A correlation in the Ising model with couplings of both signs in a field on the bow-tie lattice with two types of bond

The infinite bow-tie lattice has sites A and B in each cell (x,y). With a bare letter meaning cell 0, the bonds of type 1 are the translates of A–A(1,0), A–B and A–B(−1,0); those of type 2 are the translates of A–B(0,−1) and A–B(−1,−1). Each site has a spin + or −, and δᵢⱼ is 1 for equal spins and 0 otherwise, while uᵢ is 1 for + and 0 for −. The Boltzmann weight has a factor (3/5)^δᵢⱼ for each bond of type 1, 2^δᵢⱼ for each bond of type 2 and 4^uᵢ for each site. Up to a shift of the energy's zero, that is H = −ΣJσᵢσⱼ − hΣσᵢ with βJ₁ = −0.255, βJ₂ = 0.347 and βh = 0.693. Bound ⟨δᵢⱼ⟩ on sites A and A(1,0), averaged over the lattice's symmetries, in any periodic Gibbs state.

Bounds are rounded outwards (lower ones down, upper ones up), and the gaps between them come from the printed numbers.

Averaging over lattice symmetries keeps a state Gibbs. In a Gibbs state any finite set of free sites has Boltzmann probabilities given its boundary (the Dobrushin–Lanford–Ruelle equations), but the boundary's distribution is unknown. So any quantity's average lies between its least and greatest conditional mean, and terms that average to zero by symmetry may be added to it first. The tables give these conditional means, with one boundary state for each distinct row of means, and in each ⟨X⟩ is the wanted average.

Let site 0 = A be free, with the boundary 1 = A(1,0), 2 = A(−1,0), 3 = B, 4 = B(−1,0), 5 = B(0,−1), 6 = B(−1,−1). Take X = (δ₀₁ + δ₀₂)/2, Y = (u₃ + u₄)/2 and V = (u₅ + u₆)/2. By symmetry ⟨Y⟩ = ⟨V⟩.
boundary | odds +:− | X | Y | V | X − (1/16)(Y − V) | X + (3/13)(Y − V)
++++++ | 1296:625 | 0.675 | 1 | 1 | 0.675 | 0.675
+++++− | 324:625 | 324/949 | 1 | 1/2 | 0.310 | 0.457
++++−− | 81:625 | 81/706 | 1 | 0 | 295/5648 | 0.346
+++−++ | 144:25 | 144/169 | 1/2 | 1 | 0.883 | 249/338
+++−+− | 36:25 | 36/61 | 1/2 | 1/2 | 0.590 | 0.590
+++−−− | 9:25 | 9/34 | 1/2 | 0 | 0.233 | 0.380
++−−++ | 16:1 | 16/17 | 0 | 1 | 1.004 | 0.710
++−−+− | 4:1 | 4/5 | 0 | 1/2 | 0.831 | 0.685
++−−−− | 1:1 | 1/2 | 0 | 0 | 0.500 | 0.500
+−++++ | 144:25 | 1/2 | 1 | 1 | 0.500 | 0.500
+−+++− | 36:25 | 1/2 | 1 | 1/2 | 0.469 | 0.615
+−++−− | 9:25 | 1/2 | 1 | 0 | 0.438 | 0.731
+−+−++ | 16:1 | 1/2 | 1/2 | 1 | 0.531 | 0.385
+−+−+− | 4:1 | 1/2 | 1/2 | 1/2 | 0.500 | 0.500
+−+−−− | 1:1 | 1/2 | 1/2 | 0 | 0.469 | 0.615
+−−−++ | 400:9 | 1/2 | 0 | 1 | 0.563 | 0.269
+−−−+− | 100:9 | 1/2 | 0 | 1/2 | 0.531 | 0.385
−−++++ | 16:1 | 1/17 | 1 | 1 | 0.059 | 0.059
−−+++− | 4:1 | 1/5 | 1 | 1/2 | 0.169 | 0.315
−−+−++ | 400:9 | 9/409 | 1/2 | 1 | 0.053 | −0.093
−−+−+− | 100:9 | 9/109 | 1/2 | 1/2 | 0.083 | 0.083
−−−−++ | 10000:81 | 0.008 | 0 | 1 | 0.071 | −0.223
−−−−+− | 2500:81 | 81/2581 | 0 | 1/2 | 0.063 | −0.084
−−−−−− | 625:81 | 81/706 | 0 | 0 | 0.115 | 0.115
X − (1/16)(Y − V) is least at ++++−−, so ⟨X⟩ ≥ 295/5648. X + (3/13)(Y − V) is greatest at +++−++, so ⟨X⟩ ≤ 249/338.

Using every such identity gives a linear program for the boundary states' probabilities. Each row below adds one set of free sites, which replaces any that it contains. Gaps are relative to |⟨δᵢⱼ⟩ − 1/2|, the distance from random states, which is 0.0568 at the last row's midpoint.
region added | unknowns | ⟨δᵢⱼ⟩ ≥ | ⟨δᵢⱼ⟩ ≤ | gap | time
each single site | 46 | 0.464 | 0.649 | 326% | 0.02 s
B(−1,−1), A | 128 | 0.516 | 0.589 | 129% | 0.03 s
B(−1,0), A | 256 | 0.516 | 0.583 | 118% | 0.1 s
A, A(1,0) | 400 | 0.532 | 0.575 | 76% | 0.3 s
B(−1,−1), B(0,−1), A | 344 | 0.532 | 0.575 | 76% | 0.2 s
B(−1,0), A, B | 288 | 0.532 | 0.575 | 76% | 0.1 s
B(−1,0), A, B, A(0,1) | 280 | 0.532 | 0.574 | 74% | 0.08 s
B(−1,−1), B(0,−1), B(−1,0), A, B | 424 | 0.532 | 0.571 | 69% | 0.2 s
B(−1,−1), B(0,−1), B(−1,0), A, B, A(0,1) | 416 | 0.537 | 0.570 | 58% | 0.2 s
B(−1,0), A, B, A(1,0), B(1,0), A(0,1), A(1,1) | 816 | 0.5520 | 0.5615 | 17% | 2 s

In row 8, the range is [0.175, 0.957] from one region and its own symmetries alone, [0.438, 0.710] with identities between single sites and [0.531, 0.576] with those between pairs. With the weight (3/5)^(δᵢⱼ) changed to w^(δᵢⱼ), row 8 gives [0.313, 0.456] at w = 1/4, [0.387, 0.486] at w = 2/5, [0.665, 0.680] at w = 3/4 and [0.738, 0.744] at w = 5/6.